Eight quantum particles joined as the complete multipartite graph K(1, 2, 5): bounds from springs

Eight distinguishable particles of mass 1 move in the two-dimensional continuum at zero total momentum. They are bonded along 12, 13, 14, 15, 16, 17, 18, 24, 25, 26, 27, 28, 34, 35, 36, 37, 38, and H = Σpᵢ²/2mᵢ + Σ_bonds v(r), with ħ = 1. Bound the ground-state energy E for v = ln r and v = r⁴.

Bounds are rounded outwards (lower ones down, upper ones up), and the constants in their formulas in the safe direction. Percentages come from the printed numbers.

If the kinetic energy is at least Σap², with each p conjugate to its bond, then E is at least the sum of the lowest levels e(a) of ap² + v. The naive split divides each particle's 1/2m equally among its bonds. Any springs kr²/2 on the bonds give a split that wastes nothing: if their ground state has ⟨r²⟩ = D on a bond, then a = kD²/2 and p = Σₗ⟨rₗ·r⟩pₗ/⟨r²⟩ (optimized Hall–Post). In the tables D, a and e are rounded down in turn, and sums count each bond of a row. For k = 1 the normal modes' z = ω² solve (z − 3)⁴(z − 6)(z − 8)² = 0, and are 3, 3, 3, 3, 6, 8, 8, so Σω = ΣD ≈ 15.03.
bonds | naive a | D | a
12, 13 | 1/14 + 1/12 = 13/84 | 0.73445 | 0.26970
14, 15, 16, 17, 18 | 1/14 + 1/6 = 5/21 | 0.88614 | 0.39262
24, 25, 26, 27, 28, 34, 35, 36, 37, 38 | 1/12 + 1/6 = 1/4 | 0.91349 | 0.41723

For v = ln r, scaling gives e(a) ≥ 0.526508 + (ln a)/2. The best springs obey k ∝ 1/D, solved by iteration (0.08 s) and rounded.
bond | naive e | e at k = 1 | tuned k | D | a | e
12 (×2) | −0.4065 | −0.1288 | 1 | 0.79472 | 0.31578 | −0.0499
14 (×5) | −0.1911 | 0.0590 | 0.81 | 0.98306 | 0.39139 | 0.0574
24 (×10) | −0.1667 | 0.0894 | 0.77 | 1.02714 | 0.40618 | 0.0760
Summing over bonds gives E ≥ −3.4355 (naive), 0.9314 (k = 1) and 0.9472 (tuned k). Parabolas α + 1.59 kr²/2 that touch v lie above it, so envelope theory gives Σα + Σω ≤ −10.6081 + 13.4799 × √1.59, and E ≤ 6.3895. A Gaussian with variances sD has ⟨H⟩ ≤ 3.3700/s + 8.5 ln s + 0.84688, so E ≤ 1.4831 at s = 0.396. Write it as exp(−ρ²/4s). Any function of this hyperradius ρ sees at most −0.96286∇² + 17 ln ρ − 20.963 in 14 dimensions, the operator that reproduces those terms, so E ≤ 1.3839.
Thus 0.9472 ≤ E ≤ 1.3839. Relative to ⟨T⟩ = 8.5, the three splits fall short by 57%, 5.3% and 5.1%, and the envelope misses by 59%. Tuning the springs closes 3% of the gap left at k = 1.

For v = r⁴, scaling gives e(a) ≥ 2.34482 a^(2/3). The best springs obey k ∝ D, solved by iteration (0.08 s) and rounded.
bond | naive e | e at k = 1 | tuned k | D | a | e
12 (×2) | 0.675 | 0.97880 | 0.82 | 0.75892 | 0.23614 | 0.89582
14 (×5) | 0.900 | 1.25725 | 0.98 | 0.89948 | 0.39644 | 1.26539
24 (×10) | 0.930 | 1.30926 | 1 | 0.92034 | 0.42351 | 1.32236
Summing over bonds gives E ≥ 15.150 (naive), 21.33645 (k = 1) and 21.34219 (tuned k). Parabolas α + 2.38 kr²/2 that touch v lie below it, so envelope theory gives Σα + Σω ≥ −5.717 + 14.855 × √2.38, and E ≥ 17.200. A Gaussian with variances sD has ⟨H⟩ ≤ 3.7139/s + 109.35 s², so E ≤ 21.674 at s = 0.257. Functions of its hyperradius see at most −1.0612∇² + 0.48817 ρ⁴ in 14 dimensions, so E ≤ 21.586.
Thus 21.34219 ≤ E ≤ 21.586. Relative to the best upper bound, the three splits fall short by 30%, 1.2% and 1.1%, and the envelope misses by 20%. Tuning the springs closes 2% of the gap left at k = 1.